Free energy of a spin-1 Heisenberg cluster on an open chain of 7

Quantum spins a, b, c, d, e, f, g of size 1 have H = ΣJ S·S′ = a·b + c·d + e·f + 2 (b·c + d·e + f·g). With ħ and Boltzmann's constant 1, bound F = −T ln Z at T = 4.

Bounds are rounded outwards (lower ones down, upper ones up), and the gaps between them come from the printed numbers.

There are 3⁷ = 2187 states. With X = S(S + 1) = 2, the means mₙ of Hⁿ over them are m₁ = 0, m₂ = ΣJ²XX′/3 = (3×2² + 3×4×2²)/3 = 20 and, with no triangles, m₃ = −ΣJ³XX′/6 = −(3×2² + 3×8×2²)/6 = −18. Exact integer traces give the next ones as 9256/9, −8750/3, 704120/9, −3793258/9.

Adding angular momenta, a·b ≥ −2, 2 b·c ≥ −4, c·d ≥ −2, 2 d·e ≥ −4, e·f ≥ −2 and 2 f·g ≥ −4, so H ≥ −18. Parallel spins give the ceiling 9.

Z/2187 is the mean over the spectrum of φ(x) = exp(−(1/4)x), whose derivatives alternate in sign. A Gauss, Radau or Lobatto rule replaces the spectrum by a few weighted nodes with the same first K moments. It fixes none, one or both of those two ends as nodes, and the others are the roots of an orthogonal polynomial. By Hermite's remainder it overestimates Z if it has a node at −18, and otherwise underestimates it.
K = 2: Radau gives (5/86) φ(−18) + (81/86) φ(10/9) ≈ 5.234 + 0.713, so F ≥ −37.893.
   Radau gives (81/101) φ(−20/9) + (20/101) φ(9) ≈ 1.39778 + 0.02087, so F ≤ −32.159.
K = 3: Lobatto gives 0.02138 φ(−18) + 0.8306 φ(−81/71) + 0.1480 φ(9) ≈ 1.9246 + 1.1047 + 0.0156, so F ≥ −35.216.
   Gauss, from the roots of 10x² + 9x − 200, gives 0.4499 φ((−9 − √8081)/20) + 0.5501 φ((−9 + √8081)/20) ≈ 1.549 + 0.200, so F ≤ −32.997.
K = 4: Radau, from the roots of 12951x² − 13140x − 231469, gives 0.006558 φ(−18) + 0.5420 φ(−3.751) + 0.45140 φ(4.7652) ≈ 0.5903 + 1.3844 + 0.1371, so F ≥ −33.752.
   Radau, from the roots of 6219x² + 30393x − 69278, gives 0.27338 φ(−6.5801) + 0.6488 φ(1.693) + 0.07783 φ(9) ≈ 1.4164 + 0.4249 + 0.0082, so F ≤ −33.220.
K = 5: Lobatto, from the roots of x² + 2.9914x − 13.302, gives 0.0026604 φ(−18) + 0.3562 φ(−5.438) + 0.57755 φ(2.4463) + 0.06356 φ(9) ≈ 0.2395 + 1.3871 + 0.3133 + 0.0067, so F ≥ −33.426.
   Gauss, from the roots of x³ + 2.6641x² − 49.025x − 35.282, gives 0.14677 φ(−8.149) + 0.59276 φ(−0.7000) + 0.26047 φ(6.185) ≈ 1.126 + 0.706 + 0.055, so F ≤ −33.301.
K = 6: Radau, from the roots of x³ + 0.30539x² − 46.631x + 6.8746, gives 0.0010268 φ(−18) + 0.20862 φ(−7.0541) + 0.57753 φ(0.1476) + 0.21282 φ(6.601) ≈ 0.0924 + 1.2169 + 0.5566 + 0.0409, so F ≥ −33.343.
   Radau, from the roots of x³ + 7.64856x² − 24.6648x − 90.8073, gives 0.085669 φ(−9.2535) + 0.4808 φ(−2.431) + 0.3909 φ(4.036) + 0.04264 φ(9) ≈ 0.8660 + 0.8829 + 0.1425 + 0.0045, so F ≤ −33.319.

Twenty traces took 4 s. Gaps are relative to −T ln 2187 − F, which is 2.56 at the last row's midpoint.
K | F ≥ | F ≤ | gap
6 | −33.343 | −33.319 | 0.94%
7 | −33.3287 | −33.3244 | 0.17%
8 | −33.32583 | −33.32519 | 0.025%
9 | −33.325437 | −33.325342 | 0.0037%
10 | −33.325376 | −33.325363 | 0.00051%
11 | −33.3253673 | −33.3253658 | 5.9×10⁻⁵%
For the lower bound at K = 6, the floor −13.49 from a certified diagonalization gives −33.333.

Lieb's coherent-state bounds put Z/2187 between those of classical spins of lengths S and S + 1. On this tree they are products of sinh(u)/u over bonds, where u is |J|/T times the two lengths. The shorter spins have u = 1/4 (×3), 1/2 (×3) and the longer ones 1 (×3), 2 (×3), so −39.85 ≤ F ≤ −31.38.

The susceptibility has χT = tr M²e^(−H/T)/Z, with M = ΣSᶻ. The same rules bound that trace, on the spectrum weighted by M², and it is divided by the opposite bound on Z. The mean of M² over all states is ΣX/3 = 14/3, that of M²H is (2/9)ΣJXX′ = 8, and higher powers of H give 2660/27, 3148/9, 388916/81, 1545308/81. With K = 12:
T | F ≥ | F ≤ | χT ≥ | χT ≤
16 | −123.680 | −123.679 | 4.178 | 4.179
8 | −62.805 | −62.804 | 3.721 | 3.722
4 | −33.326 | −33.325 | 2.929 | 2.930
2 | −20.212 | −20.211 | 1.873 | 1.875
1 | −15.57 | −15.44 | 0.91 | 1.27